11 repelling beads joined by 13 springs

Classical beads a to k move in three dimensions. Each of the springs ab, bc, bd, cd, cf, ck, de, fg, fi, fk, gh, gi, ij has the energy r²/2, and each of the 55 pairs of beads adds 1/r, r being their distance. Springs can cross. Enclose the lowest energy E₀.

Bounds are rounded outwards (lower ones down, upper ones up), the best c down, and energies in other dimensions up. Unless stated otherwise, gaps come from the printed bounds.

For any w > 0, 1/r ≥ m(w) − wr²/2 with m = (3/2)w^(1/3), and equality at w = 1/r³. Giving each pair a weight w leaves Σ m(w) plus a quadratic form in the positions, with the matrix Ω = L − L(w), where L is the springs' graph Laplacian and L(w) that of the weights. So Ω ⪰ 0 proves E₀ ≥ Σ m(w).

Equal weights. The degrees are 1, 3, 4, 3, 1, 4, 3, 1, 3, 1, 2, and det(λ − L) = λ(λ − 1)(λ² − 5λ + 3)²(λ² − 7λ + 11)(λ³ − 8λ² + 14λ − 3). Its lowest nonzero root, 0.24847, must cover the eigenvalue 11w of L(w), so w = 0.02258 (rounded down) and E₀ ≥ 23.31.

Paths. There are 13, 16, 14, 8, 4 pairs at graph distances D = 1, 2, 3, 4, 5. Try w = c/D³. By Cauchy–Schwarz a pair's r² is at most D times the sum of r² along a shortest path, so it loads each spring there by c/D², shared equally among such paths. The loads, divided by c, are
cf: 1 + 4/4 + 8/9 + 8/16 + 4/25 = 3.5489
bc cd fg fi: 1 + 3/4 + 4/9 + 4/16 + 2/25 = 2.5244
ab de gh ij: 1 + 2/4 + 3/9 + 2/16 + 2/25 = 2.0383
ck fk: 1 + 2/4 + 2/9 = 1.7222
bd gi: 1 + 2/4 + 1/9 = 1.6111
Loads up to 1 keep Ω ⪰ 0, so c ≈ 0.2818. The unrounded c gives m ≈ 0.9834, 0.4917, 0.3278, 0.2458, 0.1967 and E₀ ≥ 27.99. Testing Ω directly allows c = 0.4012, for 31.49.

Free weights. E is convex in the Gram matrix of the beads, so its minimum in 10 dimensions is easy to find, and its unrounded distances give the best w, here rounded down.
pairs | D | r | w | m | r in 3D
ab de gh ij | 1 | 1.265 | 0.494 | 1.18577 | 1.26
bc cd fg fi | 1 | 1.393 | 0.37 | 1.07686 | 1.39
bd gi | 1 | 1.142 | 0.671 | 1.31320 | 1.14
cf | 1 | 1.757 | 0.184 | 0.85316 | 1.76
ck fk | 1 | 1.105 | 0.741 | 1.35737 | 1.10
ac ce fh fj | 2 | 2.605 | 0.0565 | 0.57558 | 2.61
ad be gj hi | 2 | 2.240 | 0.089 | 0.66971 | 2.24
bf cg ci df | 2 | 3.073 | 0.0344 | 0.48784 | 3.08
bk dk gk ik | 2 | 2.368 | 0.0752 | 0.63314 | 2.37
ae hj | 3 | 2.991 | 0.0373 | 0.50118 | 2.98
af ch cj ef | 3 | 4.160 | 0.0138 | 0.35979 | 4.16
ak ek hk jk | 3 | 3.479 | 0.0237 | 0.43086 | 3.48
bg bi dg di | 3 | 4.348 | 0.0121 | 0.34437 | 4.28–4.43
ag ai bh bj dh dj eg ei | 4 | 5.374 | 0.00644 | 0.27907 | 5.22–5.54
ah aj eh ej | 5 | 6.349 | 0.0039 | 0.23611 | 6.00–6.70
Ω has the diagonal 0.265, 1.229, 2.126, 1.229, 0.265, 2.126, 1.229, 0.265, 1.229, 0.265, 0.122, and exact elimination finds only the positive pivots 0.265, 0.263, 1.08, 0.240, 0.001, 0.325, 0.804, 0.005, 0.008, 0.0004. So E₀ ≥ 33.429. Weights of 14 digits (0.01 s) give 33.4428, and with the best of 150 descents in 3D,
33.4428 ≤ E₀ ≤ 33.4482.

Relative to the upper bound, the gap is 30% with equal weights, 16% with paths, 5.9% with the best c and 0.016% with free weights. The relaxed optimum spans 4 dimensions (numerically), with Σx² = 55.6, 5.12, 5.12, 0.774 along its principal axes. The trial has Σx² = 55.8, 10.2, 0.769. Of the gap, from unrounded values, 0.2% is the quadratic form Ω, and the tangents lose 99.8%, led by the rows of ah (54.7%), ag (36.7%) and bg (7.8%). The best energies found in 1D (38.7690) and in 2D (33.4685) obey the same bound.